Free energy of the Ising ferromagnet on the bilayer square lattice

The infinite bilayer square lattice has sites A and B in each cell (x,y). The bonds are A–A(1,0), A–A(0,1), A–B, B–B(1,0), B–B(0,1) and their translates, where a bare letter means cell 0. Each site has a spin + or −, and δᵢⱼ is 1 for equal spins and 0 otherwise. The Boltzmann weight has a factor 2^δᵢⱼ for each bond. Up to a shift of the energy's zero, that is H = −ΣJσᵢσⱼ with βJ = 0.347. Z sums these weights on a box of N sites with free boundaries. Bound p = lim (ln Z)/N, which is −βf per site.

Bounds are rounded outwards (lower ones down, upper ones up). Gaps and percentages come from the printed numbers.

Give the states +, − independent probabilities (22/23, 1/23) on every site. By Gibbs–Bogoliubov, p is at least any state's entropy plus its mean log weight, here 0.1788 + 2.2921 ln 2, so p ≥ 1.7675.

Order the sites by y, then x, then letter, and write the weight as a product of one factor W per site, which depends on that site and on a few earlier ones, its shield. Summing over the last site turns its W into a number R(shield), and so on backwards, so each site multiplies Z by between min R and max R. Moving a positive factor from some sites in one W to their translates in another leaves p unchanged, and can make R more even. Each site is numbered 0, and its shield 1, 2, … is the first k of its list, but always includes those before the semicolon, with which it interacts.
A: A(−1,0), A(0,−1); B(−1,0), A(1,−1), B(0,−1), B(1,−1), A(2,−1), B(2,−1), A(3,−1), A(−2,0), B(3,−1), B(−2,0)
B: A, B(−1,0), B(0,−1); B(1,−1), B(2,−1), A(1,−1), A(−1,0), A(2,−1), B(3,−1), B(−2,0), A(3,−1), A(−2,0)
Shield states are listed up to reversing all spins.

With nothing moved, only the sites that interact with site 0 matter.
A: W = 2^(δ₀₁ + δ₀₂), so R(++) = 4 + 1 = 5, R(+−) = 2×2 = 4.
B: W = 2^(δ₀₁ + δ₀₂ + δ₀₃), so R(+++) = 8 + 1 = 9, R(++−) = R(+−+) = R(+−−) = 4 + 2 = 6.
Hence 4 × 6 ≤ e^(2p) ≤ 5 × 9, and 1.589 ≤ p ≤ 1.904.

At k = 4, move factors from 1,2 of A to 0,4 of A and 2,4 of A to 1,0 of A.
A: W = 2^(δ₀₁ + δ₀₂) · (5/4)^(δ₀₄ − δ₁₂) · (12/11)^(δ₀₁ − δ₂₄), so R(++++) = R(++−+) = 4 + 11/15 = 71/15, R(+++−) = R(++−−) = 192/55 + 1 = 247/55, R(+−++) = R(+−−+) = 30/11 + 2 = 52/11, R(+−+−) = R(+−−−) = 2 + 55/24 = 103/24.
B: W = 2^(δ₀₁ + δ₀₂ + δ₀₃), so R(++++) = R(+++−) = 8 + 1 = 9, and otherwise R = 6.
Hence 103/24 × 6 ≤ e^(2p) ≤ 71/15 × 9, and 1.624 ≤ p ≤ 1.876.

At k = 5, move factors from 1,2 of A to 0,4 of A; 2,4 of A to 1,0 of A; 1,2 of B to 0,3 of A; 1,3 of B to 0,5 of A and 2,3 of B to 0,4 of B.
A: W = 2^(δ₀₁ + δ₀₂) · (5/4)^(δ₀₄ − δ₁₂) · (9/8)^(δ₀₁ − δ₂₄) · (6/5)^(δ₀₃ + δ₀₅), so R(+++++) = 144/25 + 32/45 = 1456/225, R(++++−) = R(++−++) = 424/75, R(+++−+) = 773/125, R(+++−−) = R(++−−+) = 138/25, R(++−+−) = 4 + 128/125 = 628/125, R(++−−−) = 126/25, R(+−+++) = 121/20, R(+−++−) = R(+−−++) = 231/40, R(+−+−+) = 1148/225, R(+−+−−) = R(+−−−+) = 76/15, R(+−−+−) = 2277/400, R(+−−−−) = 26/5.
B: W = 2^(δ₀₁ + δ₀₂ + δ₀₃) · (5/6)^(−δ₀₄ + δ₁₂ + δ₁₃ + δ₂₃), so R(+++++) = R(++++−) = 50/9 + 125/216 = 1325/216, R(+++−+) = R(+++−−) = 125/27 + 25/36 = 575/108, R(++−−+) = R(++−−−) = R(+−+−+) = R(+−+−−) = R(+−−++) = R(+−−+−) = 10/3 + 2 = 16/3, and otherwise R = 17/3.
Hence 628/125 × 575/108 ≤ e^(2p) ≤ 1456/225 × 1325/216, and 1.643 ≤ p ≤ 1.841.

Next, arbitrary moved factors are optimized for each side separately, the lower one by a local search, which tries breaking the symmetry only up to k = 10. The upper bound is then the Markov entropy decomposition, which replaces the entropy per site by that of a site given its shield. Gaps are relative to Δ = p − 1.5596, the gain over uniformly random states, which is 0.219 at the midpoint of the best bounds.
k | shield states | p ≥ | p ≤ | gap/Δ | time
2 | 6 | 1.773 | 1.904 | 60% | 0.1 s
3 | 8 | 1.773 | 1.852 | 36% | 0.1 s
4 | 16 | 1.774 | 1.835 | 28% | 0.1 s
5 | 32 | 1.775 | 1.810 | 16% | 0.2 s
6 | 64 | 1.775 | 1.797 | 10% | 0.2 s
8 | 256 | 1.775 | 1.787 | 5.5% | 0.4 s
10 | 1,024 | 1.7760 | 1.7850 | 4.1% | 3 s
12 | 4,096 | 1.7760 | 1.7812 | 2.4% | 28 s

Adding B(0,−1) for A and B(2,−1) for B at k = 5 divides the gap by 1.7, while adding A(1,−1) for A and B(1,−1) for B at k = 4 removes 23% of it. The table's best lower bound uses factors that break the symmetry as the product state does. The symmetric ones found give only 1.732. The Bethe approximation, 1.7752, lies 0.37% of Δ below the best lower bound. At k = 8, the upper bound is 1.904 with nothing moved, no better with one-site factors, 1.790 with pairs, no better with triples and 1.787 with four-site factors, as with all factors.

The local distribution that attains the k = 12 upper bound has, uncertified, ⟨δᵢⱼ⟩ = 0.871, against 0.917 in the product state. With the weight 2^(δᵢⱼ) changed to w^(δᵢⱼ), the bounds on p are these.
w | product state ≥ | k = 8 ≥ | k = 8 ≤
5/4 | 0.972 | 0.98774 | 0.98812
3/2 | 1.200 | 1.2524 | 1.2577
5/3 | 1.374 | 1.416 | 1.432
2 | 1.767 | 1.775 | 1.787
5/2 | 2.301 | 2.3025 | 2.3041
3 | 2.750 | 2.75101 | 2.75126
5 | 4.023 | 4.0239210 | 4.0239233